Handy–Bessis bounds for the potential x⁶ + 3x⁴ − 2x² on x > 0

A particle is held in x > 0 by a hard wall, where ψ = 0. It has H = p² + V, with V = x⁶ + 3x⁴ − 2x² and ħ = 2m = 1. Bound the lowest level, E₀.

Bounds, including derived ones, are rounded outwards (lower ones down, upper ones up). Widths come from the printed numbers.

The lowest state has no node, so μₜ = ∫xᵗψ dx are the moments of a positive measure. For a test function h, (H − E)h = R with
  R = −h″ + (x⁶ + 3x⁴ − 2x² − E)h.
At E = E₀, ∫Rψ dx = −σh(0), where σ = |ψ′| at x = 0. Taking h = xᵗ gives
  μₜ₊₆ + 3μₜ₊₄ − 2μₜ₊₂ − Eμₜ − t(t − 1)μₜ₋₂ + σδₜ₀ = 0
With μ₀ = 1, in terms of E, μ₁, μ₂, μ₃, μ₄, μ₅ and μ₆,
  σ = E + 2μ₂ − 3μ₄ − μ₆
  μ₇ = Eμ₁ + 2μ₃ − 3μ₅
  μ₈ = 2 + Eμ₂ + 2μ₄ − 3μ₆
  μ₉ = 6μ₁ − 3Eμ₁ − 6μ₃ + Eμ₃ + 11μ₅

Their Hankel matrix must be positive, also when weighted by x. For instance,
  μ₅μ₇ − μ₆² = Eμ₁μ₅ + 2μ₃μ₅ − 3μ₅² − μ₆² ≥ 0
  μ₆μ₈ − μ₇² = 2μ₆ − E²μ₁² − 4Eμ₁μ₃ + 6Eμ₁μ₅ + Eμ₂μ₆ − 4μ₃² + 12μ₃μ₅ + 2μ₄μ₆ − 9μ₅² − 3μ₆² ≥ 0
Where that fails, some h has R > 0 and is not negative at a wall, which the integral above forbids at E₀. At E = 4,
  h = x⁴ − 2.3x³ − 0.3x² + 2.47x + 0.01
  h″ = 12x² − 13.8x − 0.6
  R = x¹⁰ − 2.3x⁹ + 2.7x⁸ − 4.43x⁷ − 2.89x⁶ + 12.01x⁵ − 3.37x⁴ + 4.26x³ − 10.82x² + 3.92x + 0.56
R is positive for x > 0, with minimum 0.043 at x ≈ 0.743. As h > 0 too, the local energy E + R/h exceeds E, and E₀ > 4 (Barta).
At E = 5.3,
  h = x⁶ − 3.8x⁵ + 3x⁴ + 2.4x³ − 0.4x² − 3.37x + 0.005
  h″ = 30x⁴ − 76x³ + 36x² + 14.4x − 0.8
  R = x¹² − 3.8x¹¹ + 6x¹⁰ − 9x⁹ + 6.6x⁸ + 11.43x⁷ − 12.495x⁶ + 5.23x⁵ − 45.085x⁴ + 70.02x³ − 33.89x² + 3.461x + 0.7735
R is positive for x > 0, with minimum 0.034 at x ≈ 0.482. Here h(0) = 0.005, and h changes sign at x ≈ 0.00148 and 1.59. Kept only where h < 0, so that hR < 0, the test function is a trial state of energy below E, so E₀ < 5.3.
The table has the best bounds found as more moments are used, each with an exactly checked h. Diagonalization guides the search for E. The interval's width is relative to the first excitation energy, E₁ − E₀ ≈ 12.7.

moments up to | matrix size | E₀ | width | seconds
x⁶ | 4 | ≥ −0.4 | — | 0.04
x⁸ | 5 | ≥ −0.4 | — | 0.04
x¹⁰ | 6 | ≥ 4.1 | — | 0.03
x¹² | 7 | [4.1, 5.19] | 0.086 | 0.06
x¹⁴ | 8 | [4.908, 5.19] | 0.022 | 0.08
x¹⁶ | 9 | [4.909, 4.966] | 0.0045 | 0.1
x²⁰ | 11 | [4.9534, 4.9556] | 1.7×10⁻⁴ | 0.2
x²⁴ | 13 | [4.955005, 4.955079] | 5.8×10⁻⁶ | 0.2
x²⁸ | 15 | [4.9550475, 4.9550504] | 2.3×10⁻⁷ | 0.3

With moments up to x¹²: without the matrix weighted by x, only E₀ ≥ 0.8 is found. Any positive factor may multiply both the measure and the test function, which changes the recursion. With moments up to x¹², and factors scaled to the diagonalized state's size:

factor | E₀ | width
exp(−x) | [4.55, 5.7] | 0.091
exp(−2x) | [4.70, 6.4] | 0.13
exp(−5x) | [3.9, 5.8] | 0.15
exp(−0.5x²) | [4.76, 5.35] | 0.046
exp(−1.3x²) | [4.76, 5.09] | 0.026
exp(−3x²) | [4.54, 6.2] | 0.13

With the factor exp(−1.3x²),
  R = −h″ + 5.2xh′ + (x⁶ + 3x⁴ − 8.76x² + 2.6 − E)h
  μₜ₊₆ + 3μₜ₊₄ − 8.76μₜ₊₂ + [2.6(2t + 1) − E]μₜ − t(t − 1)μₜ₋₂ + σδₜ₀ = 0
At E = 4.7,
  h = x⁶ − 4x⁵ + 4x⁴ − 0.4x³ − 0.1x² + 2.5x + 0.005
  h′ = 6x⁵ − 20x⁴ + 16x³ − 1.2x² − 0.2x + 2.5
  h″ = 30x⁴ − 80x³ + 48x² − 2.4x − 0.2
  R = x¹² − 4x¹¹ + 7x¹⁰ − 12.4x⁹ + 3.14x⁸ + 36.34x⁷ − 6.235x⁶ − 84.596x⁵ + 45.691x⁴ + 52.7x³ − 48.8738x² + 10.15x + 0.1895
R is positive for x > 0, with minimum 0.025 at x ≈ 0.506. Also h > 0, so E₀ > 4.7.
At E = 5.14,
  h = x⁶ + 10x⁵ − 10x⁴ − 4.3x³ − 2.4x² − 24x + 0.02
  h′ = 6x⁵ + 50x⁴ − 40x³ − 12.9x² − 4.8x − 24
  h″ = 30x⁴ + 200x³ − 120x² − 25.8x − 4.8
  R = x¹² + 10x¹¹ − 7x¹⁰ + 25.7x⁹ − 41.16x⁸ − 124.5x⁷ + 109.08x⁶ + 200.268x⁵ − 191.516x⁴ − 45.918x³ + 100.9608x² − 38.04x + 4.7492
R is positive for x > 0, with minimum 0.12 at x ≈ 0.393. Here h(0) = 0.02, and h changes sign at x ≈ 8.33×10⁻⁴ and 1.63, so E₀ < 5.14.

moments up to | E₀ with this factor | width | seconds
x⁶ | ≥ −2.3 | — | 0.02
x⁸ | ≥ 2.5 | — | 0.07
x¹⁰ | [3.9, 5.5] | 0.13 | 0.04
x¹² | [4.76, 5.09] | 0.026 | 0.04
x¹⁴ | [4.940, 5.01] | 0.0055 | 0.06
x¹⁶ | [4.944, 4.9568] | 0.0010 | 0.07
x²⁰ | [4.95489, 4.95523] | 2.7×10⁻⁵ | 0.1
x²⁴ | [4.9550469, 4.955059] | 9.5×10⁻⁷ | 0.2
x²⁸ | [4.9550486, 4.9550490] | 3.1×10⁻⁸ | 0.2

E₀ is concave in the coefficient of x⁴ in V, with slope ⟨x⁴⟩. The same method gives E₀ ≥ 4.675918 at 2.5 and E₀ ≥ 5.214155 at 3.5. The chords to E₀ ≤ 4.9550490 at 3 put ⟨x⁴⟩ in [0.518, 0.559], and diagonalization gives 0.537.

Let E* be the lowest level for V = x⁶ + 1.5x⁴ − 2x². With test functions exp(−1.3x²) h,
  R = −h″ + 5.2xh′ + (x⁶ + 1.5x⁴ − 8.76x² + 2.6 − E)h
  μₜ₊₆ + 1.5μₜ₊₄ − 8.76μₜ₊₂ + [2.6(2t + 1) − E]μₜ − t(t − 1)μₜ₋₂ + σδₜ₀ = 0
  σ = −2.6 + E + 8.76μ₂ − 1.5μ₄ − μ₆
  μ₇ = −7.8μ₁ + Eμ₁ + 8.76μ₃ − 1.5μ₅
  μ₈ = 2 − 13μ₂ + Eμ₂ + 8.76μ₄ − 1.5μ₆
At E = 3,
  h = x⁴ + 100x³ − 10x² + 140x + 2
  h′ = 4x³ + 300x² − 20x + 140
  h″ = 12x² + 600x − 20
  R = x¹⁰ + 100x⁹ − 8.5x⁸ + 290x⁷ − 21.76x⁶ − 666x⁵ + 111x⁴ + 293.6x³ − 129.52x² + 72x + 19.2
R is positive for x > 0. Also h > 0, so E* > 3.
At E = 4.2,
  h = x⁶ + 10x⁵ − 17x⁴ − 0.6x³ − 3x² − 17.7x + 0.02
  h′ = 6x⁵ + 50x⁴ − 68x³ − 1.8x² − 6x − 17.7
  h″ = 30x⁴ + 200x³ − 204x² − 3.6x − 6
  R = x¹² + 10x¹¹ − 15.5x¹⁰ + 14.4x⁹ − 37.26x⁸ − 106.2x⁷ + 174.04x⁶ + 222.706x⁵ − 330.09x⁴ − 53.348x³ + 177.4248x² − 60.12x + 5.968
R is positive for x > 0, with minimum 0.12 at x ≈ 0.225. Here h(0) = 0.02, and h changes sign at x ≈ 0.00113 and 1.80, so E* < 4.2.
Moments up to x²⁸ put E* in [4.0413898, 4.0413906], and E* − E₀ in [−0.9136592, −0.9136580].